Which occupied and virtual blocks of T1 and T2 matter: 8 electrons in 7 orbitals of [NC···H···BeH]⁺ with H1 1.46 Å from C and 1.40 Å from Be

The reacting complex [NC···H···BeH]⁺, with H1 1.46 Å from C and 1.40 Å from Be, in a straight line. It lies along z. Bond lengths in Å: C–N 1.14. We keep 8 electrons in 7 localized RHF/6-31G orbitals, and freeze the other 10. Filled in the mean field: 1 = σ(C–H1–Be), 2 = sp(N), 3 = πx(C–N), 4 = πy(C–N). Empty: 5 = πx*(C–N), 6 = πy*(C–N), 7 = σ*(H1–C).

H = Σ h_pq E_pq + ½ Σ (pq|rs)(E_pq E_rs − δ_qr E_ps), where E_pq = a_p†a_q + b_p†b_q, and a and b annihilate up and down electrons. Our bounds are for this finite model, defined by these rounded integrals, with h_pq = h_qp, (pq|rs) = (qp|rs) = (rs|pq) and all others zero. Repulsion integrals under 5 were replaced by their mean field. All energies are in millihartree.
h11 = −3241, h22 = −3896, h33 = −3770, h44 = −3770, h55 = −3486, h66 = −3486, h77 = −2964, h12 = 97, h17 = 364, h27 = 78, h35 = 211, h46 = 211
(11|11) = 568, (11|22) = 215, (11|33) = 321, (11|44) = 321, (11|55) = 335, (11|66) = 335, (11|77) = 593, (22|22) = 766, (22|33) = 479, (22|44) = 479, (22|55) = 522, (22|66) = 522, (22|77) = 256, (33|33) = 528, (33|44) = 486, (33|55) = 535, (33|66) = 496, (33|77) = 384, (44|44) = 528, (44|55) = 496, (44|66) = 535, (44|77) = 384, (55|55) = 564, (55|66) = 519, (55|77) = 404, (66|66) = 564, (66|77) = 404, (77|77) = 674
(13|13) = 15, (14|14) = 15, (15|15) = 21, (16|16) = 21, (17|17) = 172, (23|23) = 43, (24|24) = 43, (25|25) = 67, (26|26) = 67, (27|27) = 14, (34|34) = 21, (35|35) = 166, (36|36) = 16, (37|37) = 18, (45|45) = 16, (46|46) = 166, (47|47) = 18, (56|56) = 22, (57|57) = 26, (67|67) = 26
(11|12) = 6, (11|17) = 48, (11|27) = 39, (11|35) = 92, (11|46) = 92, (22|12) = −10, (22|17) = −44, (22|27) = −69, (22|35) = −178, (22|46) = −178, (33|12) = −17, (33|17) = −88, (33|27) = −16, (33|35) = −25, (33|46) = −23, (44|12) = −17, (44|17) = −88, (44|27) = −16, (44|35) = −23, (44|46) = −25, (55|12) = −18, (55|17) = −95, (55|27) = −20, (55|35) = −39, (55|46) = −34, (66|12) = −18, (66|17) = −95, (66|27) = −20, (66|35) = −34, (66|46) = −39, (77|17) = 10, (77|27) = 40, (77|35) = 112, (77|46) = 112
(12|17) = 21, (13|15) = 17, (13|25) = −5, (13|37) = −15, (13|57) = −18, (14|16) = 17, (14|26) = −5, (14|47) = −15, (14|67) = −18, (15|25) = −12, (15|37) = −18, (15|57) = −22, (16|26) = −12, (16|47) = −18, (16|67) = −22, (17|27) = 7, (17|35) = −37, (17|46) = −37, (23|25) = −49, (23|57) = 7, (24|26) = −49, (24|67) = 7, (25|37) = 10, (26|47) = 10, (27|35) = 35, (27|46) = 35, (34|56) = 20, (35|46) = 134, (36|45) = 16, (37|57) = 20, (47|67) = 20

We want the energy E of the lowest singlet to within 4, using only some blocks of the three-index conditions. A block takes each factor from one class of the mean field's orbitals: occupied (o), {1,2,3,4}; virtual (v), {5,6,7}. The variational 2-RDM (two-electron reduced density matrix) lower bound, or bootstrap, is a semidefinite program. Its unknowns are the one- and two-body moments (expectation values), and it minimizes ⟨H⟩ under conditions that the true state meets. The moments that it finds, the minimizer, need not be those of any state. They can be taken real, and averaged over spin rotations and the changes of orbitals' signs that leave H unchanged. We start with the sum rules ⟨N⟩ = 8, ⟨E_pq N⟩ = 8⟨E_pq⟩ and ⟨S²⟩ = 0, and with ⟨O†O⟩ ≥ 0 for every O that removes two electrons (the P condition), adds two (Q) or moves one (G). At each step we try further conditions, shortlist them, and from that list keep the cheapest that meets the target, or else the cheapest that gains at least two thirds as much as the best. A new block can be a matrix of its own, or share one with other blocks, which adds the entries between them. If it joins the last matrix that we kept, we count only the rise in cost.

For orbital 1, say, α1 = a1†a1, β1 = b1†b1, α1′ = 1 − α1, n1 = E11, m1 = 2 − n1, S1 is its spin, and z1 projects on zero occupation. A configuration lists the number of electrons in each orbital. The upper bound comes from a truncated configuration-interaction (CI) trial state, here multireference CISD (up to two electrons moved from 2222000 or 2211110), at −18162.52. Its main configurations, with their weights rounded down, are 2222000 90.5%, 2211110 2.5%, 2202200 1.8%, 2220020 1.8%, 0222002 1.4%, 1212101 0.25%. We build several such states with the help of full CI, which is affordable here, and pick one with a small error. Full CI also guides the search, by showing how much is left to gain. Numbers are computed in floating point unless they are called proved. Proved bounds are rounded outwards. Unproved energies and gains can be off by 1 in their last digit, as we round them so that they add up. Working uses the printed numbers, an expectation value given without working uses the unrounded moments, and a 0 may be a small number rounded.

Step 1. P, Q and G give −18177.56, which leaves a gap of 15.04. We show a few of the moments, rounded, in units of 10⁻⁴. We mostly pick ones that differ a lot from the trial state's, or that a test below depends on.
moment | meaning | trial state | minimizer
z1 | σ(C–H1–Be) empty | 149 | 204
m1n5 | holes in σ(C–H1–Be) times electrons in πx*(C–N) | 48 | 315
m1n6 | holes in σ(C–H1–Be) times electrons in πy*(C–N) | 48 | 315
n5n6 | electrons in πx*(C–N) times electrons in πy*(C–N) | 359 | 704
E31E75 | electrons from σ(C–H1–Be) to πx(C–N) and from πx*(C–N) to σ*(H1–C) | 318 | 440
E53E64 | electrons from πx(C–N) to πx*(C–N) and from πy(C–N) to πy*(C–N) | −3009 | −3327
E64E35 | electrons from πy(C–N) to πy*(C–N) and from πx*(C–N) to πx(C–N) | 832 | 1034
Against the trial state, the minimizer changes the terms of H that move no electrons by +23.1. Among the others, it saves most on moving two electrons from πx(C–N) and πy(C–N) to πx*(C–N) and πy*(C–N) (−9.3), then a pair from σ(C–H1–Be) to σ*(H1–C) (−6.4), then a pair from πx(C–N) to πx*(C–N) (−3.8).
With K = n5 + n6 + n7 electrons excited, ⟨K(K − 1)⟩/⟨K⟩ would be 1 for double excitations alone. It is 1.13 in the trial state and 1.79 in the minimizer, whose excitations come in larger bunches.

To find the numbered tests, we scan thousands of simple three-index inequalities at the minimizer, and pick a few that it breaks, favouring short ones with a large estimated gain.

Erdahl's T2 condition is ⟨O†O + OO†⟩ ≥ 0 for any sum O of products of a creator followed by two annihilators. The three-body terms cancel.
(1) This tests the amplitude for moving two electrons from σ(C–H1–Be) and πx*(C–N) to πx(C–N) and σ*(H1–C) with the T2 operators u = b1†a1a7, v = b3†a1a5 and w = b4†a1a6, writing (u,v) for ⟨u†v + vu†⟩.
(u,u) = ⟨α1β1′α7 + α1′β1α7′⟩ = ⟨½ m1 − z1 + ⅔ S1·S7⟩ = ½(454) − 204 + ⅔(−3) = 21
(v,v) = ⟨α1β3′α5 + α1′β3α5′⟩ = ⟨½ m1 − ¼ m1m3 − ¼ m1n5 + ¼ m3n5 + ⅓ S1·S3 + ⅓ S1·S5 + ⅓ S3·S5⟩ = ½(454) − ¼(239) − ¼(315) + ¼(1398) + ⅓(−27) + ⅓(17) + ⅓(−172) ≈ 377
(w,w) = ⟨α1β4′α6 + α1′β4α6′⟩ = ⟨½ m1 − ¼ m1m4 − ¼ m1n6 + ¼ m4n6 + ⅓ S1·S4 + ⅓ S1·S6 + ⅓ S4·S6⟩ = ½(454) − ¼(239) − ¼(315) + ¼(1398) + ⅓(−27) + ⅓(17) + ⅓(−172) ≈ 377
(u,v) = ⟨−a7†b3†b1a5⟩ = ⟨−⅓ E31E75 − ⅙ E71E35⟩ = −⅓(440) − ⅙(−221) ≈ −110
(u,w) = ⟨−a7†b4†b1a6⟩ = ⟨−⅓ E41E76 − ⅙ E71E46⟩ = −⅓(440) − ⅙(−221) ≈ −110
(v,w) = ⟨−a6†b3†b4a5⟩ = ⟨−⅓ E34E65 − ⅙ E64E35⟩ = −⅓(−923) − ⅙(1034) ≈ 135
For O = 5u + v + w, (O,O) = 25(21) + 377 + 377 + 10(−110) + 10(−110) + 2(135) = −651, which is impossible. The trial state gives 193.

(2) This tests the amplitude for moving two electrons from πy(C–N) and πx*(C–N) to πx(C–N) and πy*(C–N) with the T2 operators u = E43a3, v = E63a5 and w = E65a3.
(u,u) = ⟨½ m4 + z3 − ½ m3m4⟩ = ½(833) + 235 − ½(370) = 466.5
(v,v) = ⟨n5 − ½ m3n5 + ½ m3n6 − ½ n5n6 − 2 S3·S6⟩ = 948 − ½(1398) + ½(480) − ½(704) − 2(89) = −41, which is already impossible
(w,w) = ⟨n5 − ½ m3n5 + ½ m3n6 − ½ n5n6 − 2 S5·S6⟩ = 948 − ½(1398) + ½(480) − ½(704) − 2(−147) = 431
(u,v) = ⟨−½ E34E65 − ½ E64E35⟩ = −½(−923) − ½(1034) = −55.5
(u,w) = ⟨½ E34E65⟩ = ½(−923) = −461.5
(v,w) = ⟨−½ n5 + ¼ m3n5 − ¼ m3n6 + ¼ n5n6 − S3·S5 + S3·S6 + S5·S6⟩ = −½(948) + ¼(1398) − ¼(480) + ¼(704) − (−172) + 89 + (−147) = 45.5
For O = u + v + w, (O,O) = 466.5 + (−41) + 431 + 2(−55.5) + 2(−461.5) + 2(45.5) = −86.5, which is impossible. The trial state gives 111.

T1 is like T2, but for products of three annihilators.
A condition's cost is its number of Lagrange multipliers: one for an equation or inequality, and r(r + 1)/2 for each spin block with r rows, which makes 3724 for P, Q and G. Its least eigenvalue is that of its matrix at the current minimizer, in the moments' units, with a row for each distinct product of operators. Its gain is the rise in the bound when we add it and solve again.
condition | cost | least eigenvalue | gain
T1 on ooo | 220 | 9077 | 0.00
T1 on oov | 1347 | −72 | 2.04
T1 on ovv | 744 | −40 | 0.85
T1 on vvv | 37 | 9057 | 0.00
T2 on o†oo | 2380 | −20 | 0.08
T2 on o†ov | 5832 | −64 | 3.75
T2 on o†vv | 744 | 8979 | 0.00
T2 on v†oo | 1347 | 9020 | 0.00
T2 on v†ov | 3294 | −66 | 1.67
T2 on v†vv | 423 | 18 | 0.00
We keep T2 on o†ov, and the gap falls to 11.29.

Step 2.
moment | meaning | trial state | minimizer
m1m2 | holes in σ(C–H1–Be) times holes in sp(N) | 6 | 226
m2n5 | holes in sp(N) times electrons in πx*(C–N) | 128 | 308
n5n7 | electrons in πx*(C–N) times electrons in σ*(H1–C) | 63 | 317
n6n7 | electrons in πy*(C–N) times electrons in σ*(H1–C) | 63 | 317
E53E64 | electrons from πx(C–N) to πx*(C–N) and from πy(C–N) to πy*(C–N) | −3009 | −3440
⟨K(K − 1)⟩/⟨K⟩ is 1.62, against 1.13 in the trial state.

(3) This tests the amplitude for moving two electrons from sp(N) and πy*(C–N) to πy(C–N) and σ*(H1–C) with the T2 operators u = E67a1, v = E41a1 and w = E42a1.
(u,u) = ⟨n7 + ½ m1n6 − ½ m1n7 − ½ n6n7 − 2 S6·S7⟩ = 486 + ½(263) − ½(810) − ½(317) − 2(−16) = 86
(v,v) = ⟨½ m4 + z1 − ½ m1m4⟩ = ½(816) + 178 − ½(160) = 506
(w,w) = ⟨m4 + ½ m1m2 − ½ m1m4 − ½ m2m4 − 2 S2·S4⟩ = 816 + ½(226) − ½(160) − ½(119) − 2(−13) = 815.5
(u,v) = ⟨½ E41E76⟩ = ½(389) = 194.5
(u,w) = ⟨E42E76⟩ = −237
(v,w) = ⟨−½ E21m1 + ½ E24E41⟩ = −½(−11) + ½(−25) = −7
For O = 3u − v + w, (O,O) = 9(86) + 506 + 815.5 − 6(194.5) + 6(−237) − 2(−7) = −479.5, which is impossible. The trial state gives 452.

(4) This tests the amplitude for moving two electrons from πx(C–N) and πy(C–N) to πx*(C–N) and πy*(C–N) with the T1 operators u = b2a5a6, v = b2a3a4 and w = a5a6b7.
(u,u) = ⟨β2α5α6 + β2′α5′α6′⟩ = ⟨½ m2 − ¼ m2n5 − ¼ m2n6 + ¼ n5n6 − ⅓ S2·S5 − ⅓ S2·S6 + ⅓ S5·S6⟩ = 48
(v,v) = ⟨β2α3α4 + β2′α3′α4′⟩ = ⟨1 − ½ m2 − ½ m3 − ½ m4 + ¼ m2m3 + ¼ m2m4 + ¼ m3m4 − ⅓ S2·S3 − ⅓ S2·S4 + ⅓ S3·S4⟩ = 9187
(w,w) = ⟨α5α6β7 + α5′α6′β7′⟩ = ⟨1 − ½ n5 − ½ n6 − ½ n7 + ¼ n5n6 + ¼ n5n7 + ¼ n6n7 + ⅓ S5·S6 − ⅓ S5·S7 − ⅓ S6·S7⟩ = 9094
(u,v) = ⟨a5†a6†a4a3⟩ = ⟨⅙ E53E64 − ⅙ E63E54⟩ = −699
(u,w) = ⟨−b7†b2 + b7†b2α5 + b7†b2α6⟩ = ⟨−½ E72 + ⅓ E72n5 + ⅓ E72n6 + ⅙ E52E75 + ⅙ E62E76⟩ = −451
(v,w) = 0
For O = 16u + v + w, (O,O) = 256(48) + 9187 + 9094 + 32(−699) + 32(−451) + 2(0) = −6231, which is impossible. The trial state gives 10463.

From here on we list a block on its own only if its least eigenvalue is negative, and among the six lowest for single blocks. We try only a few shared matrices: up to five that add a block to the last matrix that we kept and, from step 3, up to two that pair new blocks of the other type, T1 or T2. Where there are more to choose from, we compare their least eigenvalues, and favour low ones. We solve with 14 conditions, and list 8.
condition | cost | least eigenvalue | gain
T1 on oov | 1347 | −16 | 0.39
T1 on ovv | 744 | −2.3 | 0.01
T2 on v†ov | 3294 | −16 | 0.10
T2 on o†ov and o†oo in one matrix | 9676 | −39 | 1.05
T2 on o†ov and o†vv in one matrix | 4776 | −22 | 1.06
T2 on o†ov and v†oo in one matrix | 6819 | −57 | 2.11
T2 on o†ov and v†ov in one matrix | 11934 | −43 | 1.84
T2 on o†ov and v†vv in one matrix | 3447 | −36 | 0.83
The last addition has cut the gain of T1 on ovv from 0.85 to 0.01. We keep T2 on o†ov and v†oo in one matrix, and the gap falls to 9.18.

Step 3.
moment | meaning | trial state | minimizer
m2 | holes in sp(N) | 151 | 247
n5 | electrons in πx*(C–N) | 772 | 911
m1n7 | holes in σ(C–H1–Be) times electrons in σ*(H1–C) | 650 | 785
m4n6 | holes in πy(C–N) times electrons in πy*(C–N) | 1121 | 1292
E53E64 | electrons from πx(C–N) to πx*(C–N) and from πy(C–N) to πy*(C–N) | −3009 | −3246

(5) This tests the amplitude for moving an electron from πx(C–N) to πx*(C–N) with the T1 operators u = a4a5a6, v = a1a5a7 and w = a3a4a6.
(u,u) = ⟨α4α5α6 + α4′α5′α6′⟩ = ⟨½ m4 − ¼ m4n5 − ¼ m4n6 + ¼ n5n6 + ⅓ S4·S5 + ⅓ S4·S6 + ⅓ S5·S6⟩ = −2, which is already impossible
(v,v) = ⟨α1α5α7 + α1′α5′α7′⟩ = ⟨½ m1 − ¼ m1n5 − ¼ m1n7 + ¼ n5n7 + ⅓ S1·S5 + ⅓ S1·S7 + ⅓ S5·S7⟩ = 24
(w,w) = ⟨α3α4α6 + α3′α4′α6′⟩ = ⟨½ n6 + ¼ m3m4 − ¼ m3n6 − ¼ m4n6 + ⅓ S3·S4 + ⅓ S3·S6 + ⅓ S4·S6⟩ = 55
(u,v) = ⟨a1†a7†a6a4⟩ = ⟨⅙ E14E76 − ⅙ E74E16⟩ = 9
(u,w) = ⟨a5†a3α4′ − a5†a3α6⟩ = ⟨⅙ E53m4 − ⅙ E53n6 + ⅙ E54E43 + ⅙ E63E56⟩ = 17
(v,w) = 0
For O = 4u − v − w, (O,O) = 16(−2) + 24 + 55 − 8(9) − 8(17) + 2(0) = −161, which is impossible. The trial state gives 133.

(6) This tests the amplitude for moving two electrons from sp(N) and πx*(C–N) to πx(C–N) and σ*(H1–C) with the T2 operators u = E57a1, v = E31a1 and w = E32a1.
(u,u) = ⟨n7 + ½ m1n5 − ½ m1n7 − ½ n5n7 − 2 S5·S7⟩ = 489 + ½(123) − ½(785) − ½(196) − 2(−22) = 104
(v,v) = ⟨½ m3 + z1 − ½ m1m3⟩ = ½(822) + 173 − ½(83) = 542.5
(w,w) = ⟨m3 + ½ m1m2 − ½ m1m3 − ½ m2m3 − 2 S2·S3⟩ = 822 + ½(95) − ½(83) − ½(70) − 2(−20) = 833
(u,v) = ⟨½ E31E75⟩ = ½(392) = 196
(u,w) = ⟨E32E75⟩ = −255
(v,w) = ⟨−½ E21m1 + ½ E23E31⟩ = −½(−23) + ½(−25) = −1
For O = 3u − v + w, (O,O) = 9(104) + 542.5 + 833 − 6(196) + 6(−255) − 2(−1) = −392.5, which is impossible. The trial state gives 452.

We solve with 14 conditions, and list 9.
condition | cost | least eigenvalue | gain
T1 on oov | 1347 | −11 | 0.07
T1 on ovv | 744 | −6.2 | 0.06
T2 on v†ov | 3294 | −8.5 | 0.04
T2 on o†ov, v†oo and o†oo in one matrix | 13180 | −18 | 0.84
T2 on o†ov, v†oo and o†vv in one matrix | 6720 | −14 | 0.77
T2 on o†ov, v†oo and v†ov in one matrix | 16038 | −30 | 1.37
T2 on o†ov, v†oo and v†vv in one matrix | 4905 | −39 | 1.51
T1 on oov and ovv in one matrix | 4035 | −32 | 1.22
T1 on ooo and oov in one matrix | 2599 | −25 | 0.36
We keep T1 on oov and ovv in one matrix, and the gap falls to 7.96.

Step 4.
moment | meaning | trial state | minimizer
m2 | holes in sp(N) | 151 | 227
n5 | electrons in πx*(C–N) | 772 | 880
n7 | electrons in σ*(H1–C) | 405 | 504
E53² | a pair from πx(C–N) to πx*(C–N) | −2699 | −2909
E53E64 | electrons from πx(C–N) to πx*(C–N) and from πy(C–N) to πy*(C–N) | −3009 | −3251
Against the trial state, the minimizer changes the terms of H that move no electrons by +17.0. Among the others, it saves most on moving two electrons from πx(C–N) and πy(C–N) to πx*(C–N) and πy*(C–N) (−6.2), then a pair from πx(C–N) to πx*(C–N) (−3.5), then a pair from πy(C–N) to πy*(C–N) (−3.5).

We solve with 10 conditions, and list 4.
condition | cost | least eigenvalue | gain
T1 on oov, ovv and ooo in one matrix | 2020 | −16 | 0.75
T1 on oov, ovv and vvv in one matrix | 739 | −3.5 | 0.06
T2 on o†oo and v†ov in one matrix | 11146 | −4.4 | 0.13
T2 on o†vv and v†ov in one matrix | 7062 | −2.3 | 0.03
We keep T1 on oov, ovv and ooo in one matrix, and the gap falls to 7.21.

Step 5.
moment | meaning | trial state | minimizer
n5 | electrons in πx*(C–N) | 772 | 870
n6 | electrons in πy*(C–N) | 772 | 870
n7 | electrons in σ*(H1–C) | 405 | 501
E71² | a pair from σ(C–H1–Be) to σ*(H1–C) | −2346 | −2563
E53E64 | electrons from πx(C–N) to πx*(C–N) and from πy(C–N) to πy*(C–N) | −3009 | −3231

We solve with 8 conditions, and list 3.
condition | cost | least eigenvalue | gain
T1 on oov, ovv, ooo and vvv in one matrix | 903 | −10 | 0.41
T2 on o†vv and v†ov in one matrix | 7062 | −1.3 | 0.02
T2 on o†oo and v†ov in one matrix | 11146 | −1.2 | 0.02
We keep T1 on oov, ovv, ooo and vvv in one matrix, and the gap falls to 6.80.

In one more step we solve with 6 conditions, but the one that we would keep narrows the gap by under 1%. We stop without it.

T2′ extends T2 by letting each of its two squares add its own single annihilators, on any of the same orbitals, to O.
These five additions cost 19609, and fall short of the target. Leaving out each matrix in turn would lose 0.72 and 2.38. For comparison, P, Q and G would leave 7.52 with all of T1 at a cost of 6958, or 3.63 with all of T2′ at a cost of 74781.

For the conditions that we kept, the Lagrange multipliers write H as a constant plus terms with nonnegative expectation values (a sum-of-squares certificate, too long to print). Rounding them and the trial state, checking in exact arithmetic and rounding the result outwards proves −18169.33 ≤ E ≤ −18162.52.
Evaluating the certificate in the trial state shows where the remaining gap is, rounded so as to add up: 0.33 in P, 1.42 in Q, 3.01 in G, 0.47 in T2 on o†ov and v†oo in one matrix and 1.57 in T1 on oov, ovv, ooo and vvv in one matrix. Full CI gives −18164.88, so 2.36 of the gap is the trial state's own error.